Lehmann's and Ritz's bounds from two functions for a hindered plane rotor

(a) A plane rotor has H = −d²/dθ² + V with V = (1/20) cos θ − (1/20) cos 3θ, on 2π-periodic functions and in units of its rotational constant. E₀ < E₁ < … are its levels among states even in θ. Enclose E₀ and E₁ with 2 × 2 matrices.
(b) As in (a), with V = (1/20) cos θ − (1/5) cos 3θ.
(c) As in (a), with V = (1/20) cos θ − cos 3θ.

Bounds, including those on roots, are rounded outwards (lower ones down, upper ones up). Percentage gaps come from the rounded numbers as printed.

(a) With c = cos θ ∈ [−1, 1], V = c/5 − c³/5.

Without V, level n is n². Since
  V + 1/8 = −c³/5 + c/5 + 1/8 = (1/5)(c + 1/2)²(1 − c) + (c/20 + 3/40) ≥ 0
min–max gives E₂ ≥ 4 − 1/8 = 31/8.

Put K = H − 31/8, and take χ₁ = 1 and χ₂ = c. Then Kχ₁ = −c³/5 + c/5 − 31/8 and Kχ₂ = −c⁴/5 + c²/5 − 23c/8. Averaging over the normalized measure, ⟨cⁿ⁺²⟩/⟨cⁿ⟩ = (n + 1)/(n + 2) and odd moments vanish, so ⟨c²⟩ = 1/2, ⟨c⁴⟩ = 3/8, ⟨c⁶⟩ = 5/16 and ⟨c⁸⟩ = 35/128. Then
  A₁₁ = (χ₁, Kχ₁) = ⟨−c³/5 + c/5 − 31/8⟩ = −31/8
  A₁₂ = (χ₁, Kχ₂) = ⟨−c⁴/5 + c²/5 − 23c/8⟩ = −3/40 + 1/10 = 1/40
  A₂₂ = (χ₂, Kχ₂) = ⟨−c⁵/5 + c³/5 − 23c²/8⟩ = −23/16
  B₁₁ = (Kχ₁, Kχ₁) = ⟨c⁶/25 − 2c⁴/25 + 31c³/20 + c²/25 − 31c/20 + 961/64⟩ = 1/80 − 3/100 + 1/50 + 961/64 = 24029/1600
  B₁₂ = (Kχ₁, Kχ₂) = ⟨c⁷/25 − 2c⁵/25 + 27c⁴/20 + c³/25 − 27c²/20 + 713c/64⟩ = 81/160 − 27/40 = −27/160
  B₂₂ = (Kχ₂, Kχ₂) = ⟨c⁸/25 − 2c⁶/25 + 23c⁵/20 + c⁴/25 − 23c³/20 + 529c²/64⟩ = 7/640 − 1/40 + 3/200 + 529/128 = 3307/800
and the overlaps are S = [[1, 0], [0, 1/2]]. A is negative definite, with determinant 17823/3200.

Write E = 31/8 − s. Ritz's det(A + sS) = 0 is 1600s² − 10800s + 17823 = 0, with roots of at least 3.876248 and 2.873751. Lehmann's det(B + sA) = 0 is 7129200s² − 48125950s + 79427453 = 0, with roots of at most 3.876571 and 2.87397. The latter is Ritz's method for 1/K on the vectors Kχ, and gives lower bounds on E₀ and E₁, since K has no third negative level.

So −0.001571 ≤ E₀ ≤ −0.001248 and 1.001030 ≤ E₁ ≤ 1.001249, gaps of 0.032% and 0.022% of the numerical spacing. The uncertified numerical values are −0.0013872 and 1.0012066.

(b) With c = cos θ ∈ [−1, 1], V = 13c/20 − 4c³/5.

Without V, level n is n². Since
  V + 1/4 = −4c³/5 + 13c/20 + 1/4 = (4/5)(c + 1/2)²(1 − c) + (1/20)(c + 1) ≥ 0
min–max gives E₂ ≥ 4 − 1/4 = 15/4.

Put K = H − 15/4, and take χ₁ = 1 and χ₂ = c. Then Kχ₁ = −4c³/5 + 13c/20 − 15/4 and Kχ₂ = −4c⁴/5 + 13c²/20 − 11c/4. Averaging over the normalized measure, ⟨cⁿ⁺²⟩/⟨cⁿ⟩ = (n + 1)/(n + 2) and odd moments vanish, so ⟨c²⟩ = 1/2, ⟨c⁴⟩ = 3/8, ⟨c⁶⟩ = 5/16 and ⟨c⁸⟩ = 35/128. Then
  A₁₁ = (χ₁, Kχ₁) = ⟨−4c³/5 + 13c/20 − 15/4⟩ = −15/4
  A₁₂ = (χ₁, Kχ₂) = ⟨−4c⁴/5 + 13c²/20 − 11c/4⟩ = −3/10 + 13/40 = 1/40
  A₂₂ = (χ₂, Kχ₂) = ⟨−4c⁵/5 + 13c³/20 − 11c²/4⟩ = −11/8
  B₁₁ = (Kχ₁, Kχ₁) = ⟨16c⁶/25 − 26c⁴/25 + 6c³ + 169c²/400 − 39c/8 + 225/16⟩ = 1/5 − 39/100 + 169/800 + 225/16 = 11267/800
  B₁₂ = (Kχ₁, Kχ₂) = ⟨16c⁷/25 − 26c⁵/25 + 26c⁴/5 + 169c³/400 − 169c²/40 + 165c/16⟩ = 39/20 − 169/80 = −13/80
  B₂₂ = (Kχ₂, Kχ₂) = ⟨16c⁸/25 − 26c⁶/25 + 22c⁵/5 + 169c⁴/400 − 143c³/40 + 121c²/16⟩ = 7/40 − 13/40 + 507/3200 + 121/32 = 12127/3200
and the overlaps are S = [[1, 0], [0, 1/2]]. A is negative definite, with determinant 8249/1600.

Write E = 15/4 − s. Ritz's det(A + sS) = 0 is 800s² − 5200s + 8249 = 0, with roots of at least 3.7512 and 2.7487. Lehmann's det(B + sA) = 0 is 13198400s² − 85935000s + 136567309 = 0, with roots of at most 3.7566 and 2.7545.

So −0.0066 ≤ E₀ ≤ −0.0012 and 0.9955 ≤ E₁ ≤ 1.0013, gaps of 0.54% and 0.58% of the numerical spacing. The uncertified numerical values are −0.00347 and 0.99871.

(c) With c = cos θ ∈ [−1, 1], V = 61c/20 − 4c³.

Without V, level n is n². Since
  V + 9/8 = −4c³ + 61c/20 + 9/8 = 4(c + 1/2)²(1 − c) + (c/20 + 1/8) ≥ 0
min–max gives E₂ ≥ 4 − 9/8 = 23/8.

Put K = H − 23/8, and take χ₁ = 1 and χ₂ = c. Then Kχ₁ = −4c³ + 61c/20 − 23/8 and Kχ₂ = −4c⁴ + 61c²/20 − 15c/8. Averaging over the normalized measure, ⟨cⁿ⁺²⟩/⟨cⁿ⟩ = (n + 1)/(n + 2) and odd moments vanish, so ⟨c²⟩ = 1/2, ⟨c⁴⟩ = 3/8, ⟨c⁶⟩ = 5/16 and ⟨c⁸⟩ = 35/128. Then
  A₁₁ = (χ₁, Kχ₁) = ⟨−4c³ + 61c/20 − 23/8⟩ = −23/8
  A₁₂ = (χ₁, Kχ₂) = ⟨−4c⁴ + 61c²/20 − 15c/8⟩ = −3/2 + 61/40 = 1/40
  A₂₂ = (χ₂, Kχ₂) = ⟨−4c⁵ + 61c³/20 − 15c²/8⟩ = −15/16
  B₁₁ = (Kχ₁, Kχ₁) = ⟨16c⁶ − 122c⁴/5 + 23c³ + 3721c²/400 − 1403c/80 + 529/64⟩ = 5 − 183/20 + 3721/800 + 529/64 = 14027/1600
  B₁₂ = (Kχ₁, Kχ₂) = ⟨16c⁷ − 122c⁵/5 + 19c⁴ + 3721c³/400 − 1159c²/80 + 345c/64⟩ = 57/8 − 1159/160 = −19/160
  B₂₂ = (Kχ₂, Kχ₂) = ⟨16c⁸ − 122c⁶/5 + 15c⁵ + 3721c⁴/400 − 183c³/16 + 225c²/64⟩ = 35/8 − 61/8 + 11163/3200 + 225/128 = 1597/800
and the overlaps are S = [[1, 0], [0, 1/2]]. A is negative definite, with determinant 8623/3200.

Write E = 23/8 − s. Ritz's det(A + sS) = 0 is 1600s² − 7600s + 8623 = 0, with roots of at least 2.876 and 1.873. Lehmann's det(B + sA) = 0 is 3449200s² − 17858850s + 22383069 = 0, with roots of at most 3.051 and 2.128.

So −0.176 ≤ E₀ ≤ −0.001 and 0.747 ≤ E₁ ≤ 1.002, gaps of 18% and 26% of the numerical spacing. The uncertified numerical values are −0.0565 and 0.9114.